Six-state clock model on the centred rectangular lattice, with J₁, J₂, J₃ and J₄

The infinite centred rectangular lattice consists of the integer points (x, y) with x + y even, with metric R² = x² + 2y². Each site has an angle φ that is a multiple of 60°, and H = Σ 2J cos(φᵢ − φⱼ), counting each pair once, with couplings labelled by symmetry class.

class | R² | example | pairs per site
1 | 3 | (0,0) to (1,1) | 2
2 | 4 | (0,0) to (2,0) | 1
3 | 8 | (0,0) to (0,2) | 1
4 | 11 | (0,0) to (3,1) | 2

Bound the ground-state energy per site, E₀, for (J₁, J₂, J₃, J₄) = (6, 4, 1, 1), (6, −3, 4, −2), (−20, 9, 9, 12), (8, 3, 4, −2) and (4, 1, 1, −1).

With spatial averages C = ⟨2cos(φᵢ − φⱼ)⟩, the energy per site is E = 2J₁C₁ + J₂C₂ + J₃C₃ + 2J₄C₄. An inequality that holds in every state of a small cluster can be averaged over all the cluster's symmetry images. That makes it a linear constraint on these moments in any configuration, periodic or not. Below, a, b, c, … are the values on a cluster's sites, in order, and brackets give the classes of their pairs. Each step adds a constraint that the last optimum violates, and minimizes E again. The steps were picked from a wider search, with the final certificate known.

For (6, 4, 1, 1), E = 12C₁ + 4C₂ + C₃ + 2C₄. Term by term, E ≥ −38 at the moments (C₁, C₂, C₃, C₄) = (−2, −2, −2, −2).
On the triangle a (0,0), b (2,0), c (1,1) [ac, bc in class 1; ab in 2], with [ab] for 2cos(a − b), 2[ab] + 3[ac] + 3[bc] ≥ −8 in all 6³ states, so L₁ = 4 + 3C₁ + C₂ ≥ 0. It was −4 at the last optimum; now linear programming gives E ≥ −22 at (−2, 2, −2, −2).
On the triangle a (0,0), b (1,1), c (0,2) [ab, bc in 1; ac in 3], 3[ab] + 2[ac] + 3[bc] ≥ −8 in all 6³ states, so L₂ = 4 + 3C₁ + C₃ ≥ 0. It was −4, but (−2/3, −2, −2, −2) still reaches −22.
On (−2,0), (0,0), (1,1) [bc in 1; ab in 2; ac in 4], [ab] + 2[ac] + [bc] ≥ −4 in all 6³ states, so L₃ = 4 + C₁ + C₂ + 2C₄ ≥ 0. It was −8/3; now E ≥ −58/3 at (−2/3, −2, −2, −2/3).
On the sites of L₁, 2[ab] + [ac] + [bc] ≥ −4 in all 6³ states, so L₄ = 2 + C₁ + C₂ ≥ 0. It was −2/3; now E ≥ −19 at (−1, −1, −1, −1).
On a (0,0), b (1,1), c (3,1), d (0,2) [ab, bd in 1; bc in 2; ad in 3; ac, cd in 4], [ab] + 2[ac] + 2[ad] + [bc] + [bd] + 2[cd] ≥ −6 in all 6⁴ states, so L₅ = 6 + 2C₁ + C₂ + 2C₃ + 4C₄ ≥ 0. It was −3; now E ≥ −18 at (−2, 2, 2, −2).
The certificate is E + 18 = (7/2)L₁ + (1/2)L₅ + (1/2)(2 + C₁), in which no term is negative. From above, a search of periodic cells suggests φ = 240° where x ≡ 0 mod 2; otherwise φ = 60° (2-site cell). Per cell 2cos(φᵢ − φⱼ) sums to −8 over 4, 4 over 2, 4 over 2 and −8 over 4 pairs, which matches the optimum, so E₀ = −18.
Relative to the ordering energy (a uniformly random configuration’s energy minus this one’s), 18, the gap went 111%, 22%, 22%, 7.4%, 5.6%, 0, and dropping one constraint reopens it to 33% (L₁) or 5.6% (L₅). For general couplings the multipliers are (2J₂ − J₄)/2 on L₁, J₃ − J₄ on L₂, J₄/2 on L₅ and (4J₁ − 6J₂ − 6J₃ + 7J₄)/2 on (2 + C₁). Varying J₃ alone, the proof holds for 1 ≤ J₃ ≤ 7/6.

For (6, −3, 4, −2), E = 12C₁ − 3C₂ + 4C₃ − 4C₄. With L₁ to L₅, E ≥ −30 at (−2, 2, 2, 2).
On the sites of L₃, −[ab] − 2[ac] + [bc] ≥ −4 in all 6³ states, so L₆ = 4 + C₁ − C₂ − 2C₄ ≥ 0. It was −4; now E ≥ −74/3 at (−2/3, 2, −2, 2/3).
On the sites of L₃, −2[ab] − [ac] + [bc] ≥ −4 in all 6³ states, so L₇ = 4 + C₁ − 2C₂ − C₄ ≥ 0. It was −4/3; now E ≥ −214/9 at (−2/3, 10/9, −2, 10/9).
On (0,0), (3,1), (0,2) [ac in 3; ab, bc in 4], −3[ab] + 2[ac] − 3[bc] ≥ −8 in all 6³ states, so L₈ = 4 + C₃ − 3C₄ ≥ 0. It was −4/3; now E ≥ −23 at (−1, 1, −1, 1).
On the sites of L₅, 3[ab] − 2[ac] + 2[ad] − 3[bc] + 3[bd] − 2[cd] ≥ −10 in all 6⁴ states, so L₉ = 10 + 6C₁ − 3C₂ + 2C₃ − 4C₄ ≥ 0. It was −5; now E ≥ −18 at (−34/19, 26/19, 26/19, −10/19).
The certificate is E + 18 = 2L₂ + L₉. Take φ = 240° where y ≡ 0 mod 3; φ = 120° for 1; otherwise φ = 0° (3-site cell). Per cell 2cos(φᵢ − φⱼ) sums to −6 over 6, 6 over 3, −3 over 3 and −6 over 6 pairs, and the moments are (−1, 2, −1, −1), so E₀ = −18.
Relative to the ordering energy, 18, the gap went 67%, 37%, 32%, 28%, 0, and dropping one constraint reopens it to 16% (L₂) or 28% (L₉). The simpler choice of φ = 240° where x ≡ 0 mod 2; otherwise φ = 60° (2-site cell) has moments (−2, 2, 2, −2), so the certificate's nonzero term is L₉ = 4, and it lies 4 above the lower bound.

For (−20, 9, 9, 12), E = −40C₁ + 9C₂ + 9C₃ + 24C₄. With L₁ to L₉, E ≥ −146 at (2, −2, 0, −2).
On the sites of L₂, −3[ab] + 2[ac] − 3[bc] ≥ −8 in all 6³ states, so L₁₀ = 4 − 3C₁ + C₃ ≥ 0. It was −2; now E ≥ −128 at (2, −2, 2, −2).
On the sites of L₁, 2[ab] − 3[ac] − 3[bc] ≥ −8 in all 6³ states, so L₁₁ = 4 − 3C₁ + C₂ ≥ 0. It was −4; now E ≥ −1124/11 at (14/11, −2/11, −2/11, −2).
On the sites of L₈, 3[ab] + 2[ac] + 3[bc] ≥ −8 in all 6³ states, so L₁₂ = 4 + C₃ + 3C₄ ≥ 0. It was −24/11; now E ≥ −92 at (2, 2, 2, −2).
On the sites of L₃, −[ab] + 2[ac] − [bc] ≥ −4 in all 6³ states, so L₁₃ = 4 − C₁ − C₂ + 2C₄ ≥ 0. It was −4; now E ≥ −256/3 at (4/3, 0, 0, −4/3).
On the rhombus a (1,−1), b (0,0), c (2,0), d (1,1) [ab, ac, bd, cd in 1; bc in 2; ad in 3], −3[ab] − 3[ac] + 2[ad] + 4[bc] − 3[bd] − 3[cd] ≥ −12 in all 6⁴ states, so L₁₄ = 6 − 6C₁ + 2C₂ + C₃ ≥ 0. It was −2; now E ≥ −79 at (1, −1, 2, −2).
The certificate is E + 79 = (23/8)L₁₂ + (13/4)L₁₃ + (49/8)L₁₄ + (71/8)(2 + C₄). Take φ = 300° where x ≡ 0 mod 6; φ = 240° for 1; φ = 180° for 2; φ = 120° for 3; φ = 60° for 4; otherwise φ = 0° (6-site cell). Per cell 2cos(φᵢ − φⱼ) sums to 12 over 12, −6 over 6, 12 over 6 and −24 over 12 pairs, which matches the optimum, so E₀ = −79.
Relative to the ordering energy, 79, the gap went 85%, 62%, 29%, 16%, 8.0%, 0, and dropping one constraint reopens it to 5.1% (L₁₂), 16% (L₁₃) or 8.0% (L₁₄). As C₃ = 2 + L₁₂ − 3(2 + C₄), and C₃ ≤ 2 always, any configuration within ε of E₀ has 2 − (24/71)ε ≤ C₃ ≤ 2.

For (8, 3, 4, −2), E = 16C₁ + 3C₂ + 4C₃ − 4C₄. With L₁ to L₁₄, E ≥ −27 at (−1, −1, −1, 1).
On the sites of L₁₄, 3[ab] + 3[ac] + 4[ad] + 2[bc] + 3[bd] + 3[cd] ≥ −12 in all 6⁴ states, so L₁₅ = 6 + 6C₁ + C₂ + 2C₃ ≥ 0. It was −3; now E ≥ −164/7 at (−8/7, −4/7, 5/7, 11/7).
On the sites of L₁₄, 3[ab] + 3[ac] + 2[ad] + 4[bc] + 3[bd] + 3[cd] ≥ −12 in all 6⁴ states, so L₁₆ = 6 + 6C₁ + 2C₂ + C₃ ≥ 0. It was −9/7; now E ≥ −83/4 at (−7/8, −1/4, −1/4, 5/4).
On the sites of L₅, [ab] − 2[ac] + 2[ad] − [bc] + [bd] − 2[cd] ≥ −6 in all 6⁴ states, so L₁₇ = 6 + 2C₁ − C₂ + 2C₃ − 4C₄ ≥ 0. It was −1; now E ≥ −182/9 at (−10/9, −2/9, 10/9, 14/9).
On the sites of L₅, 2[ab] − 3[ac] + 2[ad] − 3[bc] + 2[bd] − 3[cd] ≥ −10 in all 6⁴ states, so L₁₈ = 10 + 4C₁ − 3C₂ + 2C₃ − 6C₄ ≥ 0. It was −8/9; now E ≥ −20 at (−1, 0, 0, 1).
The certificate is E + 20 = (1/18)L₁₅ + (20/9)L₁₆ + (1/2)L₁₇ + (1/3)L₁₈. Take φ = 240° where 3x − y ≡ 0, 2 mod 8; otherwise φ = 60° (4-site cell). Per cell 2cos(φᵢ − φⱼ) sums to −8 over 8, 0 over 4, 0 over 4 and 8 over 8 pairs, which matches the optimum, so E₀ = −20.
Relative to the ordering energy, 20, the gap went 35%, 17%, 3.8%, 1.1%, 0, and dropping one constraint reopens it to 15% (L₁₆), 2.0% (L₁₇) or 1.1% (L₁₈). Dropping just L₁₅ costs nothing. For general couplings the multipliers are (J₁ − 7J₂ + 11J₃ + 15J₄)/18 on L₁₅, (2J₁ + 4J₂ − 5J₃ − 6J₄)/9 on L₁₆, (J₂ + J₃ − J₁ − J₄)/2 on L₁₇ and (J₁ − J₂ − J₃)/3 on L₁₈. Varying J₄ alone, the proof holds for −31/15 ≤ J₄ ≤ −1.

For (4, 1, 1, −1), E = 8C₁ + C₂ + C₃ − 2C₄. With L₁ to L₁₈, E ≥ −80/7 at (−10/7, 2/7, 2, 8/7).
On the parallelogram a (0,0), b (2,0), c (−1,1), d (1,1) [ac, ad, bd in 1; ab, cd in 2; bc in 4], −[ab] + 4[ac] + 2[ad] − 6[bc] + 4[bd] − [cd] ≥ −20 in all 6⁴ states, so L₁₉ = 10 + 5C₁ − C₂ − 3C₄ ≥ 0. It was −6/7; now E ≥ −188/17 at (−18/17, −10/17, 26/17, 30/17).
On a (1,−1), b (−2,0), c (0,0), d (2,0), e (1,1), add these lines, whose means follow the arrows:
  4([ac] + [ce]) + 2([ad] + [de]) → 12C₁
  3[cd] − 3[bc] → 0, in class 2
  3[ae] → 3C₃
  −3([ab] + [be]) → −6C₄
Over 6⁵ states the least sum is −18, so L₂₀ = 6 + 4C₁ + C₃ − 2C₄ ≥ 0. It was −4/17; now E ≥ −11 at (−13/10, 1/5, 7/5, 11/10).
The certificate is E + 11 = (3/4)L₁₆ + (1/2)L₁₉ + (1/4)L₂₀. Take φ = 240° where x ≡ 0 mod 3; φ = 120° for 2; otherwise φ = 0° (3-site cell). Per cell 2cos(φᵢ − φⱼ) sums to −6 over 6, −3 over 3, 6 over 3 and 12 over 6 pairs, and the moments are (−1, −1, 2, 2), so E₀ = −11.
Relative to the ordering energy, 11, the gap went 3.9%, 0.53%, 0, and dropping one constraint reopens it to 3.9% (L₁₆), 3.9% (L₁₉) or 0.53% (L₂₀). The simpler choice of φ = 240° where x ≡ 0 mod 2; otherwise φ = 60° (2-site cell) has moments (−2, 2, 2, −2), so the certificate's nonzero terms are L₁₉ = 4 and L₂₀ = 4, and it lies (1/2)·4 + (1/4)·4 = 3 above the lower bound.

The searches whose results were kept took 0.5 s.